Borromean windows of ABCD and its parts, in exponential wells

Particles move in the three-dimensional continuum at zero total momentum, with H = Σkᵢpᵢ² + gΣxᵢⱼ v(rᵢⱼ), p = −i∇ and v(r) = −exp(−r). Here k = ħ²/2m is 1/2 for A, 1 for B, 1/10 for C and 1/4 for D, and x is 1 for AB, 0.34 for AC, 0.42 for AD, 0 for BC, 0 for BD and 0.23 for CD. For ABC, ABD, ACD and ABCD, numbered as written, bound the critical g above which H has negative spectrum. Which can be bound while none of their parts is?

Bounds are rounded outwards (lower ones down, upper ones up), which can only narrow a proved window. The table's ratios come from the printed bounds, and are also rounded outwards.

Counting nodes at zero energy shows that p² + gv first binds at g₀ ∈ [1.4457, 1.4458]. So a pair binds at g₀(kᵢ + kⱼ)/x, which is in [2.168, 2.169] for AB, [2.551, 2.552] for AC, [2.581, 2.582] for AD and [2.199, 2.201] for CD.
If the kinetic energy T is at least Σaᵢⱼpᵢⱼ², with each pᵢⱼ conjugate to rᵢⱼ, then H ≥ 0 for g ≤ g₀ min(a/x). The naive shares (kᵢ + kⱼ)/(number of bodies − 1) drop each pair's overall motion, and Hall and Post's (kᵢ + kⱼ)(mᵢ + mⱼ)/Σm do not. Better still, take a simplex with squared edges Dᵢⱼ, put (Dⱼₗ − Dᵢₗ)/2Dᵢⱼ of each spectator's pₗ into pᵢⱼ, match T whenever pᵢ = −pⱼ and the rest vanish, and tune D until a is nearly proportional to x. Shares and their equations are exact rationals, used unrounded, and decimals of a/x are rounded down. In the other direction, a trial state has negative energy above g = ⟨T⟩/⟨−Σxv⟩.

ABC. For AB and AC, the naive a/x = (3/4, 15/17) gives 1.084, and Hall and Post's (9/26, 1.628) gives only 0.500. Edges D₁₂ = 46, D₁₃ = 51 and D₂₃ = 73 give p₁₂ = (p₁ − p₂)/2 + (11/46)p₃, p₁₃ = (p₁ − p₃)/2 + (9/34)p₂ and p₂₃ = (p₂ − p₃)/2 + (5/146)p₁. Matching needs
a₁₂ + 0.0554 a₁₃ + 0.2169 a₂₃ ≈ 1.5
0.0681 a₁₂ + a₁₃ + 0.2854 a₂₃ ≈ 0.6
0.5463 a₁₂ + 0.5848 a₁₃ + a₂₃ ≈ 1.1
so T ≈ 1.471 p₁₂² + 0.4985 p₁₃² + 0.004616 p₂₃². Now a/x ≥ (1.471, 1.466), and nothing binds up to 2.119. A Gaussian with ⟨r²⟩ ≈ (14.9, 15.5, 22.8) has ⟨T⟩ ≤ 0.2947 and ⟨Σxv⟩ ≤ −0.09155, so its energy is negative from g = 3.220.

ABD. For AB and AD, the naive a/x = (3/4, 25/28) gives 1.084, and Hall and Post's (9/14, 75/49) gives only 0.929. Edges D₁₂ = 21, D₁₃ = 50 and D₂₃ = 59 give p₁₂ = (p₁ − p₂)/2 + (3/14)p₃, p₁₃ = (p₁ − p₃)/2 + (19/50)p₂ and p₂₃ = (p₂ − p₃)/2 + (29/118)p₁. Matching needs
a₁₂ + 0.0144 a₁₃ + 0.0646 a₂₃ ≈ 1.5
(4/49) a₁₂ + a₁₃ + 0.5562 a₂₃ ≈ 0.75
(25/49) a₁₂ + 0.7744 a₁₃ + a₂₃ = 1.25
so T ≈ 1.491 p₁₂² + 0.6255 p₁₃² + 0.005078 p₂₃². Now a/x ≥ (1.490, 1.489), and nothing binds up to 2.152. A Gaussian with ⟨r²⟩ ≈ (14.2, 18.3, 25.3) has ⟨T⟩ ≤ 0.3150 and ⟨Σxv⟩ ≤ −0.09617, so its energy is negative from g = 3.276.

ACD. For AC, AD and CD, the naive a/x = (15/17, 25/28, 35/46) gives 1.099, and Hall and Post's (45/34, 0.6696, 1.331) gives only 0.968. Edges D₁₂ = 70, D₁₃ = 80 and D₂₃ = 50 give p₁₂ = (p₁ − p₂)/2 − (3/14)p₃, p₁₃ = (p₁ − p₃)/2 − (1/8)p₂ and p₂₃ = (p₂ − p₃)/2 + (1/10)p₁. Matching needs
a₁₂ + (25/64) a₁₃ + (4/25) a₂₃ = 0.6
(25/49) a₁₂ + a₁₃ + (9/25) a₂₃ = 0.75
(4/49) a₁₂ + (9/64) a₁₃ + a₂₃ = 0.35
so T ≈ 0.3773 p₁₂² + 0.4662 p₁₃² + 0.2536 p₂₃². Now a/x ≥ (1.109, 1.109, 1.102), and nothing binds up to 1.593. A Gaussian with ⟨r²⟩ ≈ (15.7, 17.8, 11.8) has ⟨T⟩ ≤ 0.1615 and ⟨Σxv⟩ ≤ −0.06641, so its energy is negative from g = 2.432.

ABCD. For AB, AC, AD and CD, the naive a/x = (1/2, 10/17, 25/42, 0.5072) gives 0.722, and Hall and Post's (9/34, 1.245, 0.6302, 1.253) gives only 0.382. Edges D₁₂ = 4460, D₁₃ = 153, D₁₄ = 175, D₂₃ = 4381, D₂₄ = 4422 and D₃₄ = 109 give p₁₂ = (p₁ − p₂)/2 + (1057/2230)p₃ + (4247/8920)p₄, p₁₃ = (p₁ − p₃)/2 − (79/306)p₂ − (11/51)p₄, p₁₄ = (p₁ − p₄)/2 − (19/175)p₂ − (22/175)p₃, p₂₃ = (p₂ − p₃)/2 − (4307/8762)p₁ − (4313/8762)p₄, p₂₄ = (p₂ − p₄)/2 − (4285/8844)p₁ − (356/737)p₃ and p₃₄ = (p₃ − p₄)/2 + (11/109)p₁ + (41/218)p₂. Matching needs
a₁₂ + 0.5748 a₁₃ + 0.3704 a₁₄ + 0.9832 a₂₃ + 0.9693 a₂₄ + 0.0076 a₃₄ ≈ 1.5
0.00068 a₁₂ + a₁₃ + 0.3915 a₁₄ + (7.1×10⁻⁵) a₂₃ + (2.2×10⁻⁶) a₂₄ + 0.1593 a₃₄ ≈ 0.6
0.00057 a₁₂ + 0.5122 a₁₃ + a₁₄ + (4.7×10⁻⁷) a₂₃ + 0.00024 a₂₄ + 0.3611 a₃₄ ≈ 0.75
0.9487 a₁₂ + 0.0585 a₁₃ + 0.00029 a₁₄ + a₂₃ + 0.9664 a₂₄ + 0.0973 a₃₄ ≈ 1.1
0.9528 a₁₂ + 0.0018 a₁₃ + 0.1532 a₁₄ + 0.9845 a₂₃ + a₂₄ + 0.4734 a₃₄ ≈ 1.25
(4.5×10⁻⁶) a₁₂ + 0.0808 a₁₃ + 0.1401 a₁₄ + (6.0×10⁻⁵) a₂₃ + 0.00029 a₂₄ + a₃₄ ≈ 0.35
so T ≈ 1.099 p₁₂² + 0.3769 p₁₃² + 0.4644 p₁₄² + 0.005984 p₂₃² + 0.004416 p₂₄² + 0.2545 p₃₄². Now a/x ≥ (1.099, 1.108, 1.105, 1.106), and nothing binds up to 1.588.

Sums of correlated Gaussians (their number and time in brackets) give upper bounds. A cluster also has negative spectrum once any part of it does, which gives the better upper bound 2.169 for ABC (from AB) and 2.169 for ABD (from AB). The last column is the critical g relative to the g at which one of the cluster's pairs first binds, so it is at most 1.
cluster | critical g ≥ | ≤, small basis | ≤, large basis | ratio
ABC | 2.119 | 2.187 (8, 0.08 s) | 2.172 (32, 0.4 s) | [0.976, 1.000]
ABD | 2.152 | 2.190 (8, 0.09 s) | 2.173 (32, 0.5 s) | [0.992, 1.000]
ACD | 1.593 | 1.954 (8, 0.09 s) | 1.923 (32, 0.6 s) | [0.723, 0.875]
ABCD | 1.588 | 1.941 (10, 0.2 s) | 1.923 (48, 2.2 s) | [0.732, 0.887]
For ABC no window below the pair's 2.168 is proved. For ABD no window below the pair's 2.168 is proved. ACD is bound with no bound part for 1.923 < g ≤ 2.199. ABCD has negative spectrum before any pair does, but ACD is only excluded up to 1.593, so which of them binds first is undecided.